Testing the largest local energy for a sextic potential in three dimensions

(a) A particle in three dimensions has H = −∇² + V with V = r⁶/2 + 4r⁴ − r²/4 (ħ²/2m = 1). E₀ is its lowest energy. The ground state has no node, so work among radial states. Here ∇²ψ = ψ″ + 2ψ′/r, with weight r². Let φ > 0 have −φ′/φ = W, where W = −2r³ − r/2. Prove or refute the claim E₀ ≤ sup Hφ/φ.
(b) A particle in three dimensions has H = −∇² + V with V = r⁶/2 + 4r⁴ − r²/4 (ħ²/2m = 1). E₀ is its lowest energy with angular momentum ℓ = 2. Writing ψ = r²Yf(r), with Y a spherical harmonic, makes f a radial function in 7 dimensions, with ∇²f = f″ + 6f′/r and weight r⁶. Let φ > 0 stand for f and have −φ′/φ = W, where W = −2r³ − r/2. Prove or refute the claim E₀ ≤ sup Hφ/φ.
(c) A particle in three dimensions has H = −∇² + V with V = r⁶/2 + 4r⁴ − r²/4 (ħ²/2m = 1). E₀ is its lowest energy with angular momentum ℓ = 3. Writing ψ = r³Yf(r), with Y a spherical harmonic, makes f a radial function in 9 dimensions, with ∇²f = f″ + 8f′/r and weight r⁸. Let φ > 0 stand for f and have −φ′/φ = W, where W = −2r³ − r/2. Prove or refute the claim E₀ ≤ sup Hφ/φ.

Bounds are rounded outwards (lower ones down, upper ones up). Gaps and percentages come from the rounded numbers as printed.

(a) The local energy is U = Hφ/φ = V + div W − W², where div W = W′ + 2W/r. Here
  div W = −10r² − 3/2 and W² = 4r⁶ + 2r⁴ + r²/4
  U = −7r⁶/2 + 2r⁴ − 21r²/2 − 3/2
  −3/2 − U = 7r⁶/2 − 2r⁴ + 21r²/2 = (7/2)r²(r² − 2/7)² + 143r²/14 ≥ 0
so sup U ≤ −3/2 = −1.5. That would bound E₀ if φ were a trial state, but it is not normalizable.

The other half of Barta's inequality, E₀ ≥ inf U, holds for any other W too, and needs no decay. With W = ar, U = r⁶/2 + 4r⁴ − (a² + 1/4)r² + 3a, and inf U is largest near a = 2.34. For W = 2r,
  div W = 6 and W² = 4r²
  U = r⁶/2 + 4r⁴ − 17r²/4 + 6
  U − 39/8 = r⁶/2 + 4r⁴ − 17r²/4 + 9/8 = (r² − 1/2)²(r²/2 + 9/2) + r²/8 ≥ 0
so E₀ ≥ 39/8 > 4.87. That exceeds −3/2, so the claim is false.

Upper bound. The state ψ = e^(−ar²/2) has ⟨rⁿ⁺²⟩/⟨rⁿ⟩ = (n + 3)/(2a), and kinetic energy 3a/2. So ⟨H⟩ = 3a/2 + 105/(16a³) + 15/a² − 3/(8a), which has a minimum near a = 2.88, and a = 3 gives E₀ ≤ 9/2 + 35/144 + 5/3 − 1/8 = 905/144 < 6.29.

So 4.87 ≤ E₀ ≤ 6.29, a gap of 23% of the zero-point energy (6.17). Numerically (uncertified) E₀ ≈ 6.163. On the same scale the lower bound misses it by 21%, and the upper by 2.1%.

(b) The local energy is U = Hφ/φ = V + div W − W², where div W = W′ + 6W/r. Here
  div W = −18r² − 7/2 and W² = 4r⁶ + 2r⁴ + r²/4
  U = −7r⁶/2 + 2r⁴ − 37r²/2 − 7/2
  −7/2 − U = 7r⁶/2 − 2r⁴ + 37r²/2 = (7/2)r²(r² − 2/7)² + 255r²/14 ≥ 0
so sup U ≤ −7/2 = −3.5. That would bound E₀ if φ were a trial state, but it is not normalizable.

With W = ar, U = r⁶/2 + 4r⁴ − (a² + 1/4)r² + 7a, and inf U is largest near a = 3.21. For W = 3r,
  div W = 21 and W² = 9r²
  U = r⁶/2 + 4r⁴ − 37r²/4 + 21
  U − 129/8 = r⁶/2 + 4r⁴ − 37r²/4 + 39/8 = (r² − 1)²(r²/2 + 39/8) + r⁴/8 ≥ 0
so E₀ ≥ 129/8 > 16.12. That exceeds −7/2, so the claim is false.

Upper bound. The state f = e^(−ar²/2) has ⟨rⁿ⁺²⟩/⟨rⁿ⟩ = (n + 7)/(2a), and kinetic energy 7a/2. So ⟨H⟩ = 7a/2 + 693/(16a³) + 63/a² − 7/(8a), which has a minimum near a = 3.57, and a = 4 gives E₀ ≤ 14 + 693/1024 + 63/16 − 7/32 = 18837/1024 < 18.40.

So 16.12 ≤ E₀ ≤ 18.40, a gap of 13% of the height above the bottom of the well (18.0). Numerically (uncertified) E₀ ≈ 17.952. On the same scale the lower bound misses it by 10%, and the upper by 2.5%.

(c) The local energy is U = Hφ/φ = V + div W − W², where div W = W′ + 8W/r. Here
  div W = −22r² − 9/2 and W² = 4r⁶ + 2r⁴ + r²/4
  U = −7r⁶/2 + 2r⁴ − 45r²/2 − 9/2
  −9/2 − U = 7r⁶/2 − 2r⁴ + 45r²/2 = (7/2)r²(r² − 2/7)² + 311r²/14 ≥ 0
so sup U ≤ −9/2 = −4.5. That would bound E₀ if φ were a trial state, but it is not normalizable.

With W = ar, U = r⁶/2 + 4r⁴ − (a² + 1/4)r² + 9a, and inf U is largest near a = 3.52. For W = 4r,
  div W = 36 and W² = 16r²
  U = r⁶/2 + 4r⁴ − 65r²/4 + 36
  U − 89/4 = r⁶/2 + 4r⁴ − 65r²/4 + 55/4 = (r² − 3/2)²(r²/2 + 39/16) + (49/16)(r² − 23/14)² ≥ 0
so E₀ ≥ 89/4 = 22.25. That exceeds −9/2, so the claim is false.

Upper bound. The state f = e^(−ar²/2) has ⟨rⁿ⁺²⟩/⟨rⁿ⟩ = (n + 9)/(2a), and kinetic energy 9a/2. So ⟨H⟩ = 9a/2 + 1287/(16a³) + 99/a² − 9/(8a), which has a minimum near a = 3.85, and a = 4 gives E₀ ≤ 18 + 1287/1024 + 99/16 − 9/32 = 25767/1024 < 25.17.

So 22.25 ≤ E₀ ≤ 25.17, a gap of 12% of the height above the bottom of the well (24.9). Numerically (uncertified) E₀ ≈ 24.896. On the same scale the lower bound misses it by 11%, and the upper by 1.1%.